Ground-state energy of soft matter in 6 dimensions with the flat-topped repulsion exp(−(r/1.06)⁶)

Identical classical particles lie in 6 dimensions at mean density 1, with the pair energy v(r) = exp(−(r/1.06)⁶). They may coincide. Bound e₀, the infimum of the energy per particle e over all periodic configurations, with any cell and any number of particles in it.

Bounds are rounded outwards (lower ones down, upper ones up). Unless stated otherwise, gaps come from the printed bounds.

Poisson summation gives, for any smooth and rapidly falling radial h,
e = [ĥ(0) − h(0)]/2 + ½ Σ n (v − h)(r) + ½ Σ m ĥ(k),
where n is the mean number of partners at distance r, m ≥ 0 is the Bragg intensity at |k| > 0 (1 for each reciprocal vector of a lattice), and transforms use exp(−2πik·x). The first term is Cohn and Kumar's bound if h ≤ v and ĥ ≥ 0. Numerically v̂(0) = 7.330, and v̂ dips to −0.11 at k = 1.10, so h = v isn't allowed. The E₆* crystal has its first Bragg shell at 1.290, and putting that at the dip would take (1.290/1.10)⁶ = 2.6 particles per site.

The best trial crystal from a wider scan, and four of its rivals, with each pair on a site costing v(0) = 1. Both v and e use the unrounded r, and e covers all shells, with the tail bounded.
crystal | per site | first three r (n) on other sites | v(r) | e, at most
E₆ | 2 | 1.449 (144), 2.049 (540), 2.509 (1440) | 0.00149, <10⁻¹², <10⁻¹² | 0.607
E₆* | 2 | 1.42 (108), 1.74 (144), 2.246 (864) | 0.00306, 3.3×10⁻⁹, <10⁻¹² | 0.666
D₆ | 2 | 1.414 (120), 2 (504), 2.449 (1088) | 0.00355, <10⁻¹², <10⁻¹² | 0.714
E₆ | 3 | 1.55 (216), 2.192 (810), 2.684 (2160) | 5.72×10⁻⁵, <10⁻¹², <10⁻¹² | 1.007
E₆* | 3 | 1.52 (162), 1.861 (216), 2.403 (1296) | 0.000169, <10⁻¹², <10⁻¹² | 1.014

A certificate of degree 3. With x = 0.8πr² and y = πk²/0.8, the transform takes x, x², x³ times e⁻ˣ to 3 − y, 12 − 8y + y², 60 − 60y + 15y² − y³ times 0.8^(−3) e⁻ʸ. So
h = (0.991 + 0.132x + 0.0606x² − 0.0212x³) e⁻ˣ has
ĥ = 0.8^(−3) (0.8422 + 0.6552y − 0.2574y² + 0.0212y³) e⁻ʸ.
Interval arithmetic proves h ≤ v and ĥ ≥ 0. It's nearly tight at r = 0 (v = 1.000, h = 0.9910), r = 1.44 (v = 0.001863, h = 0.001767) and k = 1.3 (ĥ = 0.00013). With ĥ(0) = 1.6449 it gives e₀ ≥ 0.32.

Higher degrees, verified in the same way, with the best of five widths. Gaps are relative to the upper bound. The shells (uncertified) are the first with a weight over 0.001 in the relaxed optimum, the cheapest n, m ≥ 0 that obey Poisson's formula to that degree. No configuration need have them.
degree | x/πr² | r (n) | k (m) | lower bound | gap | seconds (for that width)
3 | 0.8 | 0 (0.36), 1.437 (162) | 1.304 (127) | 0.344 | 43% | 0.04
7 | 0.8 | 0 (0.62), 1.432 (145), 2.174 (1119) | 1.22 (89.6), 1.856 (712) | 0.473 | 22% | 0.06
15 | 0.8 | 0 (0.66), 1.432 (142), 2.118 (801) | 1.209 (85.5), 1.789 (483) | 0.495 | 18% | 0.08
27 | 0.8 | 0 (0.66), 1.432 (142), 2.114 (778) | 1.208 (85.3), 1.784 (468) | 0.496 | 18% | 0.2
41 | 1.2 | 0 (0.66), 1.432 (142), 2.114 (777) | 1.208 (85.3), 1.784 (467) | 0.496 | 18% | 0.3
So 0.496 ≤ e₀ ≤ 0.607.

The gap, from unrounded values, shell by shell in the best trial state:
shell | n or m | share of gap
r = 0 | 1 | under 0.1%
r = 1.449 | 144 | 5.9%
r = 2.049 | 540 | 3.4%
k = 1.127 | 54 | 46.8%
k = 1.381 | 72 | 40.0%
k = 1.782 | 432 | under 0.1%
Farther shells supply 3.9%.

The last h also proves e₀ ≥ 0.996ρ − 0.5 at every density ρ. If no two particles are closer than r₀, h ≤ v is only needed beyond it, and degree 41 gives e ≥ 0.526 for r₀ = 0.2, e ≥ 0.567 for r₀ = 0.3 and e ≥ 0.707 for r₀ = 0.5. So no configuration that keeps all particles 0.5 apart can reach e₀.